Free energy of the Ising model with couplings of both signs in a field on the body-centred cubic lattice with two types of bond

The infinite body-centred cubic lattice has a site at each integer (x,y,z). Sites that differ by (1,0,0) or (0,1,0) share a bond of type 1, and those that differ by (0,0,1) or (1,1,1) share a bond of type 2. Each site has a spin + or −, and δᵢⱼ is 1 for equal spins and 0 otherwise, while uᵢ is 1 for + and 0 for −. The Boltzmann weight has a factor (7/8)^δᵢⱼ for each bond of type 1, (5/4)^δᵢⱼ for each bond of type 2 and (3/2)^uᵢ for each site. Up to a shift of the energy's zero, that is H = −ΣJσᵢσⱼ − hΣσᵢ with βJ₁ = −0.067, βJ₂ = 0.112 and βh = 0.203. Z sums these weights on a box of N sites with free boundaries. Bound p = lim (ln Z)/N, which is −βf per site.

Bounds are rounded outwards (lower ones down, upper ones up). Gaps and percentages come from the printed numbers.

Give the states +, − independent probabilities (5/8, 3/8) on every site. By Gibbs–Bogoliubov, p is at least any state's entropy plus its mean log weight, here 0.66156 + (17/16) ln(7/8) + (17/16) ln(5/4) + (5/8) ln(3/2), so p ≥ 1.0101.

Order the sites by z, then y, then x, and write the weight as a product of one factor W per site, which depends on that site and on a few earlier ones, its shield. Summing over the last site turns its W into a number R(shield), and so on backwards, so each site multiplies Z by between min R and max R. Moving a positive factor from some sites in one W to their translates in another leaves p unchanged, and can make R more even. Site 0 is the origin, and its shield is the first k of 1, 2, … = (−1,0,0), (0,−1,0), (0,0,−1), (−1,−1,−1), (−1,−1,0), (0,1,−1), (1,0,−1), (−1,0,−1), (0,−1,−1), (1,−1,0), (1,1,−1), (−1,1,−1), (−2,−1,0), (−1,−2,0).

With nothing moved, only the sites that interact with site 0 matter.
W = (7/8)^(δ₀₁ + δ₀₂) · (5/4)^(δ₀₃ + δ₀₄) · (3/2)^u₀, so R(++++) = 2.794, R(+++−) = R(++−+) = 2.686, R(++−−) = 2.711, R(+−++) = R(−+++) = 2.926, R(+−−−) = R(−+−−) = 1.313 + 1.367 = 2.680, R(−−++) = 2.3438 + 0.7656 ≈ 3.109, R(−−+−) = R(−−−+) = 2.832, R(−−−−) = 2.696, and otherwise R = 2.734.
Hence, rounding outwards, 2.679 ≤ e^p ≤ 3.110, and 0.985 ≤ p ≤ 1.135.

At k = 4, move factors from 1 to 0; 2 to 0; 3 to 0 and 4 to 0.
W = (7/8)^(δ₀₁ + δ₀₂) · (5/4)^(δ₀₃ + δ₀₄) · (3/2)^u₀ · (35/36)^(2u₀ − u₁ − u₂) · (20/19)^(2u₀ − u₃ − u₄), so R(++++) = 2.749, R(+++−) = R(++−+) = 2.767, R(++−−) = 1.273 + 1.653 = 2.926, R(+−++) = R(−+++) = 2.806, R(+−−−) = R(−+−−) = 2.820, R(−−++) = 2.906, R(−−+−) = R(−−−+) = 2.775, R(−−−−) = 2.767, and otherwise R = 2.748.
Hence, rounding outwards, 2.747 ≤ e^p ≤ 2.926, and 1.010 ≤ p ≤ 1.074.

Next, arbitrary moved factors are optimized for each side separately, the lower one by a local search. The upper bound is then the Markov entropy decomposition, which replaces the entropy per site by that of a site given its shield. Gaps are relative to Δ = p − 0.9855, the gain over uniformly random states, which is 0.0408 at the midpoint of the best bounds.
k | shield states | p ≥ | p ≤ | gap/Δ | time
4 | 16 | 1.010 | 1.060 | 123% | 0.1 s
5 | 32 | 1.012 | 1.048 | 88% | 0.2 s
6 | 64 | 1.012 | 1.043 | 76% | 0.2 s
7 | 128 | 1.015 | 1.043 | 69% | 0.2 s
8 | 256 | 1.018 | 1.036 | 44% | 0.5 s
10 | 1,024 | 1.0231 | 1.0301 | 17% | 1 s
12 | 4,096 | 1.0243 | 1.0281 | 9.3% | 3 s
14 | 16,384 | 1.0247 | 1.0279 | 7.8% | 30 s

Adding (−1,0,−1) at k = 8 divides the gap by 1.6, while adding (1,0,−1) at k = 7 removes 9.7% of it. The table's lower bounds first beat the product state's at k = 5. The Bethe approximation, 1.0254, is not excluded by the bounds. At k = 8, the upper bound is 1.135 with nothing moved, 1.060 with one-site factors and 1.036 with pairs, as with all factors.

The local distribution that attains the k = 14 upper bound has, uncertified, ⟨δᵢⱼ⟩ = 0.477 on type 1, ⟨δᵢⱼ⟩ = 0.585 on type 2 and ⟨uᵢ⟩ = 0.610, against 0.531, 0.531 and 0.625 in the product state. With the weight (3/2)^(uᵢ) changed to w^(uᵢ), w = 5/4 gives p ≤ 0.9210 and w = 9/5 gives p ≤ 1.1435. As p is convex in ln w, with slope ⟨uᵢ⟩, chords to p ≥ 1.0247 prove 0.568 ≤ ⟨uᵢ⟩ ≤ 0.652, averaged over sites.